Ten spin-polarized electrons on Haldane's sphere at 2l = 17 with Coulomb repulsion in graphene's n = 1 level

N = 10 spin-polarized electrons share the 18 orbitals of one Landau level on a sphere, a finite shell with l = 17/2. That is the value 2l = 2 N − 3 of the Moore–Read ν = 1/2 state. With n_m the number of pairs of angular momentum 2l − m (m odd), and Haldane's pseudopotentials V_m as coefficients,
H = 0.5534 n₁ + 0.3407 n₃ + 0.2691 n₅ + 0.2347 n₇ + 0.2146 n₉ + 0.2019 n₁₁ + 0.1939 n₁₃ + 0.1893 n₁₅ + 0.1874 n₁₇.
These are the rounded values for 1/r (in units of e²/εℓ) in graphene's n = 1 level (equal parts of n = 0 and n = 1), with r the chord in magnetic lengths ℓ and radius √8. There is no neutralizing background. Bound the ground-state energy E.

Bounds are rounded outwards (lower ones down, upper ones up), and the certificate's constant down. Gaps come from the printed numbers, and the shares of the excess are rounded to sum to 100%.

The 9 numbers n_m ≥ 0 sum to 45. Spread evenly over the pair states they give 14.397, the mean energy of all 43,758 states. The occupations 110000111111000011 of the L_z orbitals give E ≤ 13.743. An unrestricted determinant (0.2 s) gives E ≤ 13.642. The best vector in 1,514 occupation states (0.1 s) gives E ≤ 13.428. Gaps to the best upper bound are given as shares of the 0.969 gained below that mean.

Minimizing ⟨H⟩ over mean n_m, under conditions that every state obeys, bounds E from below. The rank-k density multipole has the square G_k = 10 + 2 Σ R_k(m) n_m ≥ 0, where the 6j symbol in R_k(m) = 18(−1)^m{17/2 17/2 17−m; 17/2 17/2 k} makes it a polynomial in x = (17 − m)(18 − m)/161.5 − 1: R₁ = x, R₂ = (969 x² + 6 x − 323)/640. The eight holes form h_m = n_m − (1/9) w_m ≥ 0 pairs in a channel of w_m states, so n₁ ≥ 11/3, n₃ ≥ 29/9, n₅ ≥ 25/9 and so on.
With G₁ alone, the minimum 11.690 has n₅ = 755/23 and n₇ = 280/23, where R₁ ≈ −0.034, −0.319 and G₁ = 0. Dually, with rounded multipliers, every V_m ≥ 0.2732 + 0.1208 R₁, and Σ R_k n_m ≥ −5, so E ≥ 45·0.2732 − 5·0.1208 ≥ 11.690.
With G₁ and G₂ alone, the minimum 12.622 has n₃ ≈ 18.61, n₅ ≈ 16.36 and n₁₇ ≈ 10.03, where R₂ ≈ −0.365, −0.503, 1.000 and G₁ = G₂ = 0. Dually, again with rounded multipliers, every V_m ≥ 0.3085 + 0.1870 R₁ + 0.0658 R₂, so E ≥ 45·0.3085 − 5·0.2528 ≥ 12.618.
With G₁, …, G₃ alone, the minimum 13.018 has n₁ ≈ 1.61, n₃ ≈ 23.49, n₉ ≈ 8.49 and n₁₁ ≈ 11.42, where R₃ ≈ −0.211, −0.402, 0.416, 0.110 and G₁ = G₂ = G₃ = 0.
With G₁, …, G₄ alone, the minimum 13.060 has n₁ ≈ 2.06, n₃ ≈ 22.33, n₉ = 646/45, n₁₁ ≈ 4.24 and n₁₇ = 85/42, where R₄ ≈ −0.440, 0.031, −0.361, −0.385, 1.000 and G₁ = G₂ = G₃ = G₄ = 0.
Each row gives the bound, and the multipole that its minimum violates most, both from unrounded n_m.
conditions | E ≥ | gap | worst multipole | time
G_k, k ≤ 1 | 11.690 | 179% | G₂ = −32 | <1 ms
G_k, k ≤ 2 | 12.622 | 83% | G₁₁ = −26 | <1 ms
G_k, k ≤ 3 | 13.018 | 42% | G₉ = −9.1 | <1 ms
G_k, k ≤ 4 | 13.060 | 38% | G₇ = −7.3 | 1 ms
G_k, k ≤ 5 | 13.060 | 38% | G₇ = −7.3 | 1 ms
G_k, k ≤ 6 | 13.060 | 38% | G₇ = −7.3 | 1 ms
G_k, k ≤ 8 | 13.067 | 37% | G₉ = −8.7 | 2 ms
G_k, k ≤ 10 | 13.127 | 31% | G₁₁ = −3.1 | 3 ms
G_k, k ≤ 12 | 13.135 | 30% | all ≥ 0 | 4 ms
all G_k, holes | 13.173 | 26% | all ≥ 0 | 7 ms
Onsager's choice, subtracting the potential's own multipole expansion, gives 13.049 (gap 39%).

A rounded certificate for the full linear program subtracts
0.1055 G₁ + 0.049 G₂ + 0.0133 G₃ + 0.0007 G₉ + 0.0697 h₁ + 0.0019 h₇ + 0.0014 h₁₅ + 0.004 h₁₇
from H, leaving the constant −1.42378 and pair energies ≥ 0.32433. So E ≥ 45·0.32433 − 1.42378 ≥ 13.171. The best trial state's excess of 0.257 over that sits, by unrounded values, in h₁ (49%), G₂ (21%), G₃ (16%) and G₁ (10%), with the other 4% in smaller terms. The unrounded certificate, which isn't printed, proves the stronger 13.173.

For cubic O, O†O + OO† has no three-body part, so it constrains the n_m too. Its positivity for O = a†a†a† (T1: 21 blocks up to 3×3, 50 ms) gives 13.240 (gap 19%). Adding O = a†a†a (T2: 25 blocks up to 9×9, 0.1 s) gives 13.339 (gap 9.2%). In all, 13.339 ≤ E ≤ 13.428, with the lower bound from the run with T2, whose own certificate isn't printed.

The mean n_m at each optimum, and the structure factor from all the unrounded n_m (uncertified):
m | x | spread evenly | linear program | + T1, T2 | best trial
1 | 0.68 | 9.71 | 3.67 | 4.98 | 5.45
3 | 0.30 | 8.53 | 15.55 | 12.95 | 12.43
5 | −0.03 | 7.35 | 8.13 | 7.90 | 7.54
7 | −0.32 | 6.18 | 2.33 | 4.83 | 5.26
9 | −0.55 | 5.00 | 4.26 | 4.89 | 5.17
11 | −0.74 | 3.82 | 7.06 | 4.73 | 4.58
13 | −0.88 | 2.65 | 3.34 | 3.17 | 2.98
15 | −0.96 | 1.47 | 0.56 | 1.34 | 1.36
17 | −1.00 | 0.29 | 0.11 | 0.21 | 0.23
G_k/10 for k = 1, …, 12, linear program: 0, 0, 0, 0.71, 2.23, 0.80, 0.53, 0.48, 0, 0.10, 0.14, 0.33.
+ T1, T2: 0.00, 0.08, 0.22, 0.85, 1.45, 0.86, 0.60, 0.38, 0.25, 0.22, 0.28, 0.41.
Best trial: 0.02, 0.11, 0.30, 0.78, 1.31, 0.88, 0.58, 0.38, 0.26, 0.26, 0.33, 0.44.

Adding ⟨H⟩ ≤ 13.428 and extremizing each quantity proves that every ground state has 4.87 ≤ ⟨n₁⟩ ≤ 5.94, 10.28 ≤ ⟨n₃⟩ ≤ 13.88, 5.09 ≤ ⟨G₅⟩ ≤ 17.34 and G₁ ≤ 0.692. As L(L + 1) = 80.75 G₁, its angular momentum is L ≤ 6, out of a possible 40.